Temple's inequality by Wick ordering in two dimensions

(a) A particle in two dimensions has H = −∇² + V with V = 2x⁴ + x²y²/5 + y⁴/10 + x²y + 4x² + y² (ħ²/2m = 1). E₀ is its lowest energy. Enclose E₀ from the mean and variance of H in a Gaussian.
(b) As in (a), with V = 2x⁴ + x²y²/5 + y⁴/10 + x²y + 4x² + 4y².

Bounds are rounded outwards (lower ones down, upper ones up), and energy variances are rounded up. Gaps and percentages come from the rounded numbers as printed.

(a) The ground state is unchanged by every reversal of coordinates that keeps V; let E₁ be the next such level. With V₀ = 4x² + y²,
  V − V₀ = 2(x² + 3y/20 − 1/20)² + (1/10)(y² − 1)² + (1/5)(xy + x)² + (31/200)(y + 3/31)² − 33/310
V₀'s first such excited state is the one that grows as y times its Gaussian, at 2 + 1 + 2 = 5, so E₁ ≥ 5 − 33/310 > 24/5 = ρ. If E₁ ≥ ρ, then (H − E₀)(H − ρ) ≥ 0, so a state of mean energy η < ρ and variance σ² gives Temple's bounds η − σ²/(ρ − η) ≤ E₀ ≤ η.

If a Gaussian φ² gives x the variance α, the Wick powers :x²: = x² − α, :x³: = x³ − 3αx and :x⁴: = x⁴ − 6αx² + 3α² are orthogonal, with ⟨(:xⁿ:)²⟩ = n!αⁿ. Mixed powers are their products. In them, the constant term of Hφ/φ is η and the rest gives σ².

Take φ = e^(−3x²/2 − y²/2), with variances (1/6, 1/2). Then
  Hφ/φ = 2x⁴ + x²y²/5 + y⁴/10 + x²y − 5x² + 4
    = 2:x⁴: + (1/5):x²y²: + (1/10):y⁴: + :x²y: − (29/10):x²: + (1/3):y²: + (1/6):y: + 137/40
  σ² = 2²(1/54) + (1/5)²(1/36) + (1/10)²(3/2) + (1/36) + (29/10)²(1/18) + (1/3)²(1/2) + (1/6)²(1/2) ≤ 0.655
with 71% of that from :x²:. So η = 137/40 and E₀ ≥ 137/40 − 0.655/(24/5 − 137/40) = 6487/2200 > 2.948.

Take φ = e^(−5x²/4 − 7y²/12), with variances (1/5, 3/7). Then
  Hφ/φ = 2x⁴ + x²y²/5 + y⁴/10 + x²y − 9x²/4 − 13y²/36 + 11/3
    = 2:x⁴: + (1/5):x²y²: + (1/10):y⁴: + :x²y: + (33/140):x²: − (403/6300):y²: + (1/5):y: + 496/147
  σ² = 2²(24/625) + (1/5)²(36/1225) + (1/10)²(1944/2401) + (6/175) + (33/140)²(2/25) + (403/6300)²(18/49) + (1/5)²(3/7) ≤ 0.221
with 70% of that from :x⁴:. So η = 496/147 and E₀ ≥ 496/147 − 0.221/(24/5 − 496/147) > 3.219.

So 3.219 ≤ E₀ ≤ 3.375, a gap of 4.6% of the zero-point energy. Numerically (uncertified) E₀ ≈ 3.3567. On the same scale the lower bounds 2.948 and 3.219 miss it by 12% and 4.1%, and the upper bounds 3.425 and 3.375 by 2.0% and 0.55%.

(b) With V₀ = 4x² + 4y²,
  V − V₀ = 2(x² − 3y²/40 + y/8 − 1/16)² + (71/800)(y² + 15y/71 − 215/142)² + (1/2)(xy + x/2)² + x²/8 + (61/284)(y + 25/122)² − 215/976
V₀'s first such excited state is the one that grows as y times its Gaussian, at 2 + 2 + 4 = 8, so E₁ ≥ 8 − 215/976 > 77/10 = ρ.

Take φ = e^(−3x²/2 − y²), with variances (1/6, 1/4). Then
  Hφ/φ = 2x⁴ + x²y²/5 + y⁴/10 + x²y − 5x² + 5
    = 2:x⁴: + (1/5):x²y²: + (1/10):y⁴: + :x²y: − (59/20):x²: + (11/60):y²: + (1/6):y: + 2093/480
  σ² = 2²(1/54) + (1/5)²(1/144) + (1/10)²(3/32) + (1/72) + (59/20)²(1/18) + (11/60)²(1/8) + (1/6)²(1/4) ≤ 0.584
with 83% of that from :x²:. So η = 2093/480 and E₀ ≥ 2093/480 − 0.584/(77/10 − 2093/480) > 4.185.

Take φ = e^(−5x²/4 − y²), with variances (1/5, 1/4). Then
  Hφ/φ = 2x⁴ + x²y²/5 + y⁴/10 + x²y − 9x²/4 + 9/2
    = 2:x⁴: + (1/5):x²y²: + (1/10):y⁴: + :x²y: + (1/5):x²: + (19/100):y²: + (1/5):y: + 691/160
  σ² = 2²(24/625) + (1/5)²(1/100) + (1/10)²(3/32) + (1/50) + (1/5)²(2/25) + (19/100)²(1/8) + (1/5)²(1/4) ≤ 0.193
with 80% of that from :x⁴:. So η = 691/160 and E₀ ≥ 691/160 − 0.193/(77/10 − 691/160) > 4.261.

So 4.261 ≤ E₀ ≤ 4.319, a gap of 1.3% of the zero-point energy. Numerically (uncertified) E₀ ≈ 4.3084. On the same scale the lower bounds 4.185 and 4.261 miss it by 2.9% and 1.1%, and the upper bounds 4.361 and 4.319 by 1.2% and 0.25%.